A particle in a floor plan of nine rectangles

· A · · ·
· B C · ·
D E F G H
I · · · ·

The columns are 4, 2, 4, 3 and 2 wide, and the rows, from the top, 3, 2, 2 and 3 high. Bound the lowest eigenvalue λ of the continuum −∇² in the lettered region, with ψ = 0 on its walls. Is the five-point finite-difference eigenvalue a bound here?

Bounds are rounded outwards (lower ones down, upper ones up). Gaps and percentages come from the printed bounds.

Enlarging the region lowers λ, so the enclosing 15×10 box gives λ ≥ π²(1/225 + 1/100) ≥ 0.1425. Rounding it into a disc of the same area 60 also lowers it (Faber–Krahn), so λ ≥ 2.4048²π/60 ≥ 0.3028. Along a wall-to-wall chord of length ℓ, the kinetic energy is at least π²/ℓ² per unit probability. Summed over the axis-parallel chords through a point, 1/ℓ² is 1/225 + 1/49 = 274/11025 in E; 1/225 + 1/25 = 2/45 in D; 1/49 + 1/36 = 85/1764 in B; 1/225 + 1/16 = 241/3600 in F; 1/36 + 1/16 = 13/144 in C; 1/25 + 1/16 = 41/400 in I; and no less in A, G and H. So λ ≥ 274π²/11025 ≥ 0.2452.

The inscribed 6×4 rectangle BCEF gives λ ≤ 13π²/144 ≤ 0.8911. A better trial state mixes the normalized ground states of four rectangles, each extended by zero: u₁ on BCEF (6×4, level 0.8911), u₂ on DI (4×5, level 1.012), u₃ on DEFGH (15×2, level 2.512) and u₄ on ABE (2×7, level 2.669). Where they overlap, (∫uᵢuⱼ, ∫∇uᵢ·∇uⱼ) is (0.462, 0.306) for u₁u₃; (0.249, 0.119) for u₁u₄; (0.119, 0.0526) for u₂u₃; (0.116, 0.0285) for u₃u₄. These are rounded to the safe side, and ψ = 50u₁ + u₂ + 3u₃ + 3u₄ has ∫ψ² ≥ 2735.102 and ∫|∇ψ|² ≤ 2403.7196, so λ ≤ 0.8789.

Hersch's method gives each shared edge its own number p, and adds p∫ψ² over that edge to the energy on one side and −p∫ψ² on the other, which changes nothing in total. Each rectangle then separates into intervals with these Robin coefficients at their ends (∞ at walls), and λ is at least the lowest rectangle's level. The table gives each interval's two coefficients and its ground state, with rounded constants and coordinates measured within the rectangle, and adds up the exact levels, each rounded down.

rectangle | x ends: ground state | y ends: ground state | level ≥
A | (∞, ∞): sin(πx/2) | (−1.3, ∞): sinh(1.30(3−y)) | 2.467 − 1.688 = 0.779
B | (∞, −0.03): sin(0.766x) | (−0.17, 1.3): sin(0.438(2−y) + 0.32) | 0.586 + 0.191 = 0.777
C | (0.03, ∞): sin(0.411(4−x)) | (0, ∞): cos(πy/4) | 0.168 + 0.616 = 0.784
D | (∞, −0.22): sin(0.148x) | (0.15, ∞): sin(0.871(2−y)) | 0.021 + 0.758 = 0.779
E | (0.22, −0.14): sin(0.0935x + 0.40) | (∞, 0.17): sin(0.881y) | 0.008 + 0.775 = 0.783
F | (0.14, 1.29): sin(0.401(4−x) + 0.30) | (∞, 0): sin(πy/4) | 0.160 + 0.616 = 0.776
G | (−1.29, 1.31): sinh(1.29(3−x) + 2.4) | (∞, ∞): sin(πy/2) | −1.665 + 2.467 = 0.802
H | (−1.31, ∞): sinh(1.30(2−x)) | (∞, ∞): sin(πy/2) | −1.678 + 2.467 = 0.789
I | (∞, ∞): sin(πx/4) | (∞, −0.15): sin(0.405y) | 0.616 + 0.164 = 0.780

Hence λ ≥ 0.776, set by F. Subdividing tightens this. Each row below uses the optimal p on its grid for the lower bound, and Rayleigh–Ritz with piecewise biquadratic functions for the upper one. Graded parts grow as 1:3:5:… from both ends.

parts per side | numbers p | functions | lower | upper | gap/upper | time
1 | 9 | 19 | 0.781 | 0.854 | 8.5% | 8 ms
2 equal | 54 | 109 | 0.808 | 0.842 | 4.0% | 20 ms
4 equal | 252 | 505 | 0.823 | 0.839 | 1.9% | 40 ms
8 equal | 1080 | 2161 | 0.8309 | 0.8373 | 0.76% | 0.1 s
8 graded | 1080 | 2161 | 0.8337 | 0.8367 | 0.36% | 0.1 s
16 graded | 4464 | 8929 | 0.83573 | 0.83656 | 0.099% | 0.6 s

The certificate's 0.776 closes 89% of the gap between Faber–Krahn's 0.3028 and the upper bound 0.83656.

On a box, the five-point Laplacian always underestimates λ. On this region it gives, in floating point:

spacing | inner points | eigenvalue | verdict
1/2 | 191 | 0.83979 | too high
1/3 | 466 | 0.83997 | too high
1/4 | 861 | 0.83945 | too high
1/6 | 2011 | 0.83860 | too high
1/8 | 3641 | 0.83808 | too high
1/12 | 8341 | 0.83752 | too high

So it is not a lower bound here.